An exciton in a polarizable monolayer in a magnetic field

The Rytova–Keldysh attraction with screening length r₀ = 2 is v = ∫₀^∞ e^(−t) dt/√(r² + 4t²). In excitonic units the relative motion in the continuum plane has H = −½∇² + V, with V = −v + 0.005r² for equal masses and zero pseudomomentum in a field B = 0.2. Enclose E, the lowest level with angular momentum m = 0.

Bounds are rounded outwards (lower ones down, upper ones up), and coefficients so as to lower each tangent and raise the parabola. Gaps and percentages come from the printed numbers.

Near 0, v ≈ 0.5 ln(2.246/r) + 0.25r, and far out v ≈ 1/r − 4/r³. Since V ≥ −1/r, the Coulomb level with no nodes, n = 1/2, gives E ≥ −1²/(2·0.5²) = −2. V is convex in 1/r, so it lies above its tangent at r = 0.82, −0.2856 − 0.3071/r. Hence E ≥ −0.2856 − 0.3071²/(2·0.5²) ≥ −0.4743. V is concave in r², so it lies below the parabola −0.5475 + 0.04856r² that touches at r = 1.8. Its frequency is ω = √0.09712, so E ≤ −0.5475 + ω ≤ −0.2358.

The positive function ψ = (r + 0.96)^(0.768) exp(−0.92r) has
  Hψ/ψ = V − 0.4232 + 0.06/r + 1.10656/(r + 0.96) + 0.089088/(r + 0.96)².
Interval arithmetic shows that this exceeds −0.369 everywhere, so by Barta's theorem E does too.
Some values, each from the unrounded v:
r | r·v | V | tangent | parabola | Hψ/ψ
0.05 | 0.0957 | −1.91 | −6.43 | −0.547 | 0.0452
0.2 | 0.251 | −1.25 | −1.82 | −0.546 | −0.358
0.4 | 0.379 | −0.948 | −1.05 | −0.540 | −0.359
0.8 | 0.538 | −0.669 | −0.669 | −0.516 | −0.360
1 | 0.592 | −0.587 | −0.593 | −0.499 | −0.363
2 | 0.755 | −0.357 | −0.439 | −0.353 | −0.366
4 | 0.881 | −0.140 | −0.362 | 0.229 | −0.322
8 | 0.955 | 0.201 | −0.324 | 2.56 | −0.0904

Temple's E ≥ ⟨H⟩ − variance/(ρ − ⟨H⟩) needs a floor ρ under all but one level of m = 0. The tangent at r = 2.7, with n = 3/2, gives 0.0395 − 0.8238²/(2·1.5²) ≥ −0.1114. That is used as ρ. The trial φ = (1 + r)exp(−r) has Hφ = (1 − 0.5r)exp(−r) + Vφ, so ⟨H⟩ ≈ 0.16666667 − 0.54043322 + 0.01666667 = −0.35709988, the first term being kinetic, with variance 0.00272. Subtracting 0.00272/0.246 gives E ≥ −0.369.

Lehmann's and Ritz's bounds from (1 + αr)exp(−αr), with a geometric sequence of α chosen afresh in each row. The moments (uncertified) are Ritz's, and the variance is that of the mixture with the highest Temple bound. Gaps are relative to the last ⟨v⟩.
functions | first α | ratio | ⟨r⟩ | ⟨v⟩ | variance | lower | upper | gap/⟨v⟩ | seconds, given the α
1 | 1 | – | 1.56 | 0.540 | 0.0027 | −0.369 | −0.357 | 0.022 | 0.03
2 | 1 | 3 | 1.54 | 0.547 | 5.2e-4 | −0.3595 | −0.3573 | 0.0040 | 0.02
3 | 1 | 3 | 1.54 | 0.546 | 1.0e-4 | −0.35783 | −0.35741 | 7.7e-4 | 0.02
5 | 1 | 3 | 1.54 | 0.546 | 6.7e-5 | −0.35769 | −0.35741 | 5.1e-4 | 0.03
8 | 0.7 | 1.5 | 1.52 | 0.548 | 1.5e-5 | −0.357590 | −0.357528 | 1.1e-4 | 0.04
12 | 0.7 | 1.5 | 1.52 | 0.548 | 1.7e-6 | −0.3575357 | −0.3575290 | 1.2e-5 | 0.06
17 | 0.3 | 1.5 | 1.52 | 0.548 | 3.9e-7 | −0.3575310 | −0.3575295 | 2.7e-6 | 0.08

So −0.3575310 ≤ E ≤ −0.3575295. Half of the variance comes from r < 0.082 with one function, and from r < 3.7 with 17. Relative to ⟨v⟩, the earlier lower bounds fall short of the best upper one by 300% (Coulomb), 21% (tangent) and 2.1% (Barta).

Varying B:
B | tangent | parabola | lower | upper
0.07 | −0.4772 | −0.2505 | −0.37237 | −0.37236
0.14 | −0.4759 | −0.2441 | −0.36592 | −0.36590
0.2 | −0.4743 | −0.2358 | −0.35754 | −0.35752
0.28 | −0.4711 | −0.2212 | −0.34307 | −0.34305
0.56 | −0.4528 | −0.148 | −0.27242 | −0.27235